Bose–Hubbard model on the Kekulé honeycomb lattice at filling 3

Each site of the infinite Kekulé honeycomb lattice (disjoint hexagons, joined by link bonds) holds any number of bosons, n = b†b. A site has 2 hexagon bonds and 1 link bond.
H = −Σ_hexagon K_ij − ½ Σ_link K_ij + Σ u_i, with K_ij = b_i†b_j + h.c. and u = 30n(n − 1).
Bound e, the lowest energy per site at mean density ⟨n⟩ = 3.

Bounds and percentage ranges are rounded outwards (lower ends down, upper ends up). Gaps and other percentages come from the printed numbers.

Anderson's bound writes H as a sum of overlapping cluster Hamiltonians h, each at least its lowest level. A chemical potential handles the density: replacing u by v = u − 130n shifts e by −390. Each h conserves N = Σ n, so small N can be diagonalized (levels at or near the minimum are rounded down, to certified floors). For the tail of large N, h is bounded by a sum of one-site floors, since ±K_ij ≤ n_i + n_j.
A hexagon bond has h = −K₁₂ + 0.4(v₁ + v₂). On |3, 3⟩, |4, 2⟩, |5, 1⟩, |6, 0⟩ (symmetrized) it is [−168, −2√6, 0, 0; −2√6, −144, −√10, 0; 0, −√10, −72, −√6; 0, 0, −√6, 48]. For N = 0…6 the lowest levels are 0, −53, −104.166, −134.06, −160.491, −167.156, −168.9654. For whole n the floor is 12n² − 65n ≥ 20n − 148 on each end, so h ≥ 20N − 296, which is at least −156 from N = 7 on.
A link bond has 1/2 times the h of a hexagon bond.
So e ≥ 390 − 168.9654 + 1/2 × (−84.4827) ≥ 178.793.

Trial states bound e from above. The best Gutzwiller product of one-site states that was found has n = 3. On-site energy 180 and hopping 0 give e ≤ 180.000. Products of clusters of 2 sites, holding 1/2 of the hexagon bonds, give 179.802. Those of 4 sites, holding 2/3 of the hexagon bonds and 1/6 of the link bonds, give 179.726. A pair gas starts from n = 3 everywhere, with energy 180. Exciting a bond to (|4, 2⟩ + |2, 4⟩)/√2 costs Δ = 60, with matrix element τ = 2√6 and √6 on hexagon and link bonds. Let ψ be the square root of a distribution that excites disjoint bonds with weight y² each, y = 0.08 and 0.04. As ψ ≥ 0 and no off-diagonal element of H is positive, other hops can be dropped, and a bond that is excited with probability w adds at most w(Δ − 2τ/y). The monomer–dimer recursion gives w ≥ 0.006260 and 0.001557. With 1 and 1/2 bonds per site that adds at most −0.439, so e ≤ 179.561.

In the table, a cluster's bonds first have equal weights within a class, each with its share of its ends. Then each u, n and bond gets its own weight. The chemical potential is optimized for every entry. Sectors up to the listed N are certified one by one, on symmetric states, which hold the lowest level by Perron–Frobenius. A star is all the bonds at one site. A double star is a bond and every bond that touches it. An asterisk means that the tail's floor is reached, so a higher N could do better. Gaps from the reweighted bounds to 179.561 are relative to T = 0.862, the size of the retained hopping energy in the pair gas.
clusters | sites | N ≤ | states in the largest sector | e ≥ (equal) | e ≥ (reweighted) | gap | seconds
bonds | 2, 2 | 24 | 13 | 178.793 | 178.793 | 89% | 0.2
stars | 4 | 19 | 825 | 179.337 | 179.469 | 11% | 1
double stars | 6, 6 | 23 | 49140 | 179.382 | 179.512* | 5.7% | 54
hexagons | 6, 6 | 23 | 16380 | 179.370 | 179.375 | 22% | 5

For the double stars, leaving the weights of n, of u or of the bonds unoptimized gives 179.407, 179.395 or 179.469. With all weights free, also making equivalent sites agree on every P(n) up to n = 6 gives 179.517. Thus 179.517 ≤ e ≤ 179.561, and the Gutzwiller bound is too high by 50% to 57% of T.

With the hopping scaled by s, using reweighted stars:
s | e ≥ | Gutzwiller e ≤ | its largest |⟨b⟩|
1/4 | 179.970 | 180.000 | 0
1/2 | 179.877 | 180.000 | 0
3/4 | 179.713 | 180.000 | 0
5/4 | 179.138 | 180.000 | 0
3/2 | 178.715 (limited by the tail) | 180.000 | 0
2 | 177.574 | 179.809 | 0.72
As e is concave in s, the true hopping energy at s = 1 is at least (178.715 − 179.561)/0.5 = −1.692 and at most (179.561 − 179.877)/0.5 = −0.632.